Heisenberg network of five spins with a mode that stretches one bond and shortens another

With Pauli matrices X, Y, Z, and no cut-off on the quanta, whose energy is the unit,
H = h + a†a + gV(a + a†), g = 0.4,
h = X₁ + X₂ + X₃ + X₄ + X₅ + 0.25(X₁X₂ + Y₁Y₂ + Z₁Z₂ + X₂X₃ + Y₂Y₃ + Z₂Z₃ + X₂X₄ + Y₂Y₄ + Z₂Z₄ + X₂X₅ + Y₂Y₅ + Z₂Z₅ + X₃X₄ + Y₃Y₄ + Z₃Z₄ + X₃X₅ + Y₃Y₅ + Z₃Z₅ + X₄X₅ + Y₄Y₅ + Z₄Z₅),
V = X₂X₄ + Y₂Y₄ + Z₂Z₄ − X₂X₅ − Y₂Y₅ − Z₂Z₅.
Enclose the lowest energy E.

Bounds, which may include a small safety margin, are rounded outwards (lower ones down, upper ones up). Gaps come from the printed numbers.

h has the lowest level −3.750. With |A|² = A†A, dropping |a + gV|² leaves h − 0.16V² ≥ −5.569, where
V² = 6 − 2(X₂X₄ + Y₂Y₄ + Z₂Z₄ + X₂X₅ + Y₂Y₅ + Z₂Z₅ + X₄X₅ + Y₄Y₅ + Z₄Z₅).
The bound ignores the commutators
C = [h, V] = −0.5i(X₁Y₂Z₄ − X₁Z₂Y₄ − Y₁X₂Z₄ + Y₁Z₂X₄ + Z₁X₂Y₄ − Z₁Y₂X₄ − X₁Y₂Z₅ + X₁Z₂Y₅ + Y₁X₂Z₅ − Y₁Z₂X₅ − Z₁X₂Y₅ + Z₁Y₂X₅),
D = [V, C] = −4(X₁X₂ + Y₁Y₂ + Z₁Z₂) + 2(X₁X₄ + Y₁Y₄ + Z₁Z₄ + X₁X₅ + Y₁Y₅ + Z₁Z₅) + 2(X₁X₂Y₄Y₅ + X₁X₂Z₄Z₅ + Y₁Y₂X₄X₅ + Y₁Y₂Z₄Z₅ + Z₁Z₂X₄X₅ + Z₁Z₂Y₄Y₅) − X₁Y₂X₄Y₅ − X₁Y₂Y₄X₅ − X₁Z₂X₄Z₅ − X₁Z₂Z₄X₅ − Y₁X₂X₄Y₅ − Y₁X₂Y₄X₅ − Y₁Z₂Y₄Z₅ − Y₁Z₂Z₄Y₅ − Z₁X₂X₄Z₅ − Z₁X₂Z₄X₅ − Z₁Y₂Y₄Z₅ − Z₁Y₂Z₄Y₅,
C†C = 3 − X₁X₂ − Y₁Y₂ − Z₁Z₂ − X₄X₅ − Y₄Y₅ − Z₄Z₅ − 0.5(X₁X₄ + Y₁Y₄ + Z₁Z₄ + X₁X₅ + Y₁Y₅ + Z₁Z₅ + X₂X₄ + Y₂Y₄ + Z₂Z₄ + X₂X₅ + Y₂Y₅ + Z₂Z₅) + X₁X₂X₄X₅ + Y₁Y₂Y₄Y₅ + Z₁Z₂Z₄Z₅ + 0.5(X₁Y₂X₄Y₅ + X₁Y₂Y₄X₅ + X₁Z₂X₄Z₅ + X₁Z₂Z₄X₅ + Y₁X₂X₄Y₅ + Y₁X₂Y₄X₅ + Y₁Z₂Y₄Z₅ + Y₁Z₂Z₄Y₅ + Z₁X₂X₄Z₅ + Z₁X₂Z₄X₅ + Z₁Y₂Y₄Z₅ + Z₁Y₂Z₄Y₅).

Eigenstates have ⟨[H, Va]⟩ = ⟨(C − V)a − gV²⟩ = 0. Adding cg times this and its adjoint turns the square into |a + g(1 − c)V − gcC|², and leaves h − g²[(1 + c²)V² − c(1 − c)D + c²C†C]. Its lowest level, a lower bound on E for any c, is at least −5.503 at c = 0.05, −5.457 at 0.1, −5.429 at 0.15, −5.478 at 0.2 and −5.571 at 0.25 (near the best of eleven values tried, 10 ms in all). For c = 0.15 the operator is
h − 0.1636V² + 0.0204D − 0.0036C†C = −0.9924 + X₁ + X₂ + X₃ + X₄ + X₅ + 0.172(X₁X₂ + Y₁Y₂ + Z₁Z₂) + 0.0426(X₁X₄ + Y₁Y₄ + Z₁Z₄ + X₁X₅ + Y₁Y₅ + Z₁Z₅) + 0.25(X₂X₃ + Y₂Y₃ + Z₂Z₃ + X₃X₄ + Y₃Y₄ + Z₃Z₄ + X₃X₅ + Y₃Y₅ + Z₃Z₅) + 0.579(X₂X₄ + Y₂Y₄ + Z₂Z₄ + X₂X₅ + Y₂Y₅ + Z₂Z₅) + 0.5808(X₄X₅ + Y₄Y₅ + Z₄Z₅) − 0.0036(X₁X₂X₄X₅ + Y₁Y₂Y₄Y₅ + Z₁Z₂Z₄Z₅) + 0.0408(X₁X₂Y₄Y₅ + X₁X₂Z₄Z₅ + Y₁Y₂X₄X₅ + Y₁Y₂Z₄Z₅ + Z₁Z₂X₄X₅ + Z₁Z₂Y₄Y₅) − 0.0222(X₁Y₂X₄Y₅ + X₁Y₂Y₄X₅ + X₁Z₂X₄Z₅ + X₁Z₂Z₄X₅ + Y₁X₂X₄Y₅ + Y₁X₂Y₄X₅ + Y₁Z₂Y₄Z₅ + Y₁Z₂Z₄Y₅ + Z₁X₂X₄Z₅ + Z₁X₂Z₄X₅ + Z₁Y₂Y₄Z₅ + Z₁Y₂Z₄Y₅).

The adiabatic bound works with the coordinate q = (a + a†)/2 instead. The zero-point energy of an oscillator of frequency κ gives a†a ≥ (1 − κ²)q² − (1 − κ)/2, and what is left can be minimized at each q. The lowest level of h + 0.8qV is concave in q, so it lies above its chords, and its slope is at most 2.8 in size. At q = 0, ±0.2, …, ±1.6 it is at least −3.751, −4.079, −4.592, −5.13, −5.674, −6.222, −6.772, −7.323, −7.874. With κ = 0.15 the worst piece is −3.466 − 2.755q + 0.9775q² − 0.425, at q ≈ 1.409, so E ≥ −5.833. A finer and wider grid gives −5.832 at κ = 0.15, and a coherent state at q = 1.4 gives E ≤ −5.362.

Ritz gives −4.523 with 1 quantum, −4.929 with 2, −5.277 with 4 and −5.36975 with 8. From below, E ≥ x if every 32×32 pivot Fₙ = h + n − x − (n + 1)g²VFₙ₊₁⁻¹V is positive, where a completed square shows Fₙ ≥ n/2 for large n. With that and Ritz at 26 quanta, E is in [−5.3706345, −5.3706344] (50 ms). Relative to the shift from h's level (≈ 1.62) the gaps are 12% (square), 3.6% (commutator) and 28% (adiabatic).

uncertified means | h | V² | D | C†C
lowest level at c = 0 | −3.69 | 11.77 | 9.37 | 1.87
at c = 0.15 | −3.67 | 11.85 | 9.14 | 1.76
Ritz state, with ⟨a†a⟩ ≈ 1.9 | −3.48 | 11.92 | 1.29 | 2.76

As g varies, with the lower bounds on the left:
g | square | commutator (c) | adiabatic (κ) | E | coherent state
0.1 | −3.853 | −3.842 (0.2) | −3.931 (0.75) | [−3.821, −3.820] | −3.749
0.2 | −4.180 | −4.137 (0.2) | −4.355 (0.4) | [−4.068, −4.067] | −3.972
0.3 | −4.750 | −4.661 (0.2) | −4.982 (0.2) | [−4.573, −4.572] | −4.537
0.4 | −5.569 | −5.429 (0.15) | −5.832 (0.15) | [−5.371, −5.370] | −5.362
0.6 | −7.942 | −7.804 (0.05) | −8.236 (0.05) | [−7.751, −7.750] | −7.749
0.8 | −11.288 | −11.137 (0.03) | −11.599 (0.05) | [−11.105, −11.104] | −11.103